Moment hierarchy for the spin-1/2 Heisenberg model on the ruby lattice with centred triangles, J = (1, 0.5, 0.8)

Spins 1/2 sit on the infinite ruby lattice with centred triangles. Its 2D cell has eight sites (A1 to A6, B1, B2), and A6(0,1) is A6 shifted by (0,1) cells. Each cell's 18 bonds form three symmetry classes:
class 1, J₁ = 1: A1–A2, A1–A5, A2–A5, A3–A4, A3–A6, A4–A6 (making triangles)
class 2, J₂ = 0.5: A1–A3, A1–A6(0,1), A2–A3(1,0), A2–A4(0,1), A4–A5, A5–A6(1,0) (making hexagons)
class 3, J₃ = 0.8: A1–B2, A2–B2, A3–B1, A4–B1, A5–B2, A6–B1 (spokes, making three-arm stars)
H = Σ J Sᵢ·Sⱼ counts each bond once, with ħ = 1. Bound the ground-state energy per site, e.

Bounds and proved ranges are rounded outwards (lower ends down, upper ends up), and a tiny safety margin can shift even round values. Gaps and percentages come from the printed numbers.

Let c₁, c₂, c₃ be the means of ⟨S·S⟩ over each class. Then e = 0.75 c₁ + 0.375 c₂ + 0.6 c₃. Adding angular momenta shows 2c₁ + 2c₂ + c₃ ≥ −7/4 on a five-arm star (A1, A2, A3, A5, B2, A6(0,1)), 3c₁ ≥ −3/4 on a triangle (A1, A2, A5) and c₁ + 2c₃ ≥ −3/4 on a triangle (A1, A5, B2). Multiplying by 0.1875, 0.05625 and 0.20625 and summing gives e ≥ −0.5250.

Any state bounds e from above. These repeat a unit along the given cell vectors, perhaps with commuting or disjoint gates on top, so that interval arithmetic can evaluate them on the infinite lattice.
optimized unit | repeated by | e ≤
24 unentangled spins | (1,1) (1,−2) | −0.2074
16 spins with 36 commuting gates exp(−iθSᶻSᶻ), one a bond, in local axes | (1,0) (1,−2) | −0.3388
one 16-site cluster | (1,0) (1,−2) | −0.3560
one 16-site cluster joined by four 4-site gates | (1,0) (1,−2) | −0.3662

The matrix ⟨P†Q⟩ over any list of operators is positive semidefinite in every state. A ground state averaged over symmetries keeps its energy, so entries can be equated under translations and 12 point operations, and many vanish or coincide by spin symmetries and time reversal. Optimizing over the remaining entries, or moments, is a semidefinite program, whose dual certificate is verified in interval arithmetic. Lists are centred on A1 and B1, with 1 included, and reach is the sum of an operator's sites' distances from the centre, in bonds. For example, with A1, A2, A3 as sites 0 to 2, the matrix's real part, summed over components, includes
P \ Q | S₀ | S₁ | S₂ | iS₀×S₁ | iS₀×S₂
S₀ | 3/4 | c₁ | c₂ | −c₁ | −c₂
S₁ | c₁ | 3/4 | ⟨S₁·S₂⟩ | c₁ | 0
S₂ | c₂ | ⟨S₁·S₂⟩ | 3/4 | 0 | c₂
iS₀×S₁ | −c₁ | c₁ | 0 | 3/8 − (1/2)c₁ | (1/2)⟨S₁·S₂⟩
iS₀×S₂ | −c₂ | 0 | c₂ | (1/2)⟨S₁·S₂⟩ | 3/8 − (1/2)c₂

rung | operators added (how many at each centre) | moments | e ≥ | relative gap to −0.3662 | uncertified c₁, c₂, c₃ | seconds
1 | Sᵢ to reach 1 (6+4) | 7 | −0.6226 | 70% | −0.29, −0.75, −0.20 | <0.1
2 | Sᵢ to reach 4 (52+43) | 80 | −0.6226 | 70% | −0.29, −0.75, −0.20 | <0.1
3 | Sᵢ·Sⱼ on bonds to reach 4 (27+15) | 145 | −0.4652 | 27% | −0.21, −0.49, −0.21 | <0.1
4 | Sᵢ×Sⱼ on bonds to reach 6 (56+36) | 445 | −0.3911 | 6.8% | −0.20, −0.28, −0.22 | 0.3
5 | rank-2 SᵢSⱼ on bonds to reach 4 (27+15) | 445 | −0.3911 | 6.8% | −0.20, −0.28, −0.22 | 0.3
6 | products of spins two steps apart to reach 2 (51+18) | 975 | −0.3893 | 6.3% | −0.20, −0.27, −0.22 | 0.9
7 | three-spin products to reach 2 (40+12) | 1344 | −0.3851 | 5.2% | −0.20, −0.27, −0.22 | 2
8 | Sᵢ·Sⱼ on bonds to reach 9 (138+111); Sᵢ×Sⱼ on bonds to reach 10 (155+126); rank-2 SᵢSⱼ on bonds to reach 9 (138+111); products of spins two steps apart to reach 3 (87+54); three-spin products to reach 4 (132+88) | 4461 | −0.3804 | 3.9% | −0.20, −0.25, −0.22 | 58
Rank 2 is the symmetric traceless part of the tensor product, and pairs two steps apart get all three products. Three-spin products live on connected triples, as Sᵢ(Sⱼ·Sₖ) and Sᵢ·(Sⱼ×Sₖ). The levels of a two-arm star require 2c₂ ≥ −1, but rungs 1 and 2 have −1.50 and −1.50. Rung 3 has −0.98.

Starting from rung 7's −0.3851, each group of operators is either dropped or extended by one shell, and the extensions' gains were used to choose rung 8:
operators | e ≥ if dropped | next reach (how many) | moments | e ≥ if extended
Sᵢ | −0.3907 | 5 (78+64) | 1715 | −0.3850
Sᵢ·Sⱼ on bonds | −0.3853 | 5 (47+33) | 1487 | −0.3849
Sᵢ×Sⱼ on bonds | −0.3927 | 7 (87+66) | 1752 | −0.3841
rank-2 SᵢSⱼ on bonds | −0.3851 | 5 (47+33) | 1487 | −0.3851
products of spins two steps apart | −0.3861 | 3 (87+54) | 1569 | −0.3848
three-spin products | −0.3893 | 3 (92+40) | 1586 | −0.3830
Dropping Sᵢ×Sⱼ on bonds costs most, 0.0076 or 40% of that rung's gap. Of the extensions that were run, that of three-spin products gains most, 0.0021 or 11% of that rung's gap. Adding Sᵢ·Sⱼ on bonds gained 0.1574 at first, but only 0.0002 of that is lost by dropping them now.

Rung 8 raises the −0.5250 worked out above to −0.3804, with a separate certificate that isn't printed. So −0.3804 ≤ e ≤ −0.3662, which is 0.1588 to 0.1730 below the unentangled state's −0.2074. Diagonalizing 16 sites with periods (1,0) (1,−2) gives an uncertified −0.3774. Minimizing and maximizing a mean under rung 7 and e ≤ −0.3662 bounds it too.
symmetry-averaged mean | rung 8, uncertified | best trial state | proved range
c₁ | −0.205 | −0.220 | −0.250 to −0.099
c₂ | −0.252 | −0.159 | −0.388 to −0.101
c₃ | −0.221 | −0.237 | −0.286 to −0.122
S·S on A1–A4 (2 steps) | 0.077 | not run | −0.031 to 0.163
S·S on A1–B1 (2 steps) | 0.070 | not run | −0.072 to 0.145
S·S on A1–B1(1,0) (3 steps) | −0.024 | not run | −0.347 to 0.231
S·S on A1–A4(1,0) (3 steps) | −0.069 | not run | not run
S·S on A1–B2(0,1) (4 steps) | 0.036 | not run | not run

At other values of J₃, rung 7 and a state with commuting gates, its repeating unit and angles chosen afresh for each row, give these bounds, beside the rung's uncertified means:
J₃ | e ≥ | e ≤ | relative gap | c₁ | c₂ | c₃ | S·S on A1–A4
0.2 | −0.3129 | −0.2664 | 17% | −0.23 | −0.34 | −0.08 | 0.11
0.4 | −0.3300 | −0.2816 | 17% | −0.22 | −0.32 | −0.14 | 0.10
0.6 | −0.3547 | −0.3061 | 16% | −0.22 | −0.29 | −0.19 | 0.09
1 | −0.4197 | −0.3754 | 12% | −0.19 | −0.26 | −0.24 | 0.07
1.2 | −0.4571 | −0.4124 | 11% | −0.17 | −0.26 | −0.26 | 0.07
1.6 | −0.5375 | −0.4874 | 10% | −0.13 | −0.27 | −0.28 | 0.06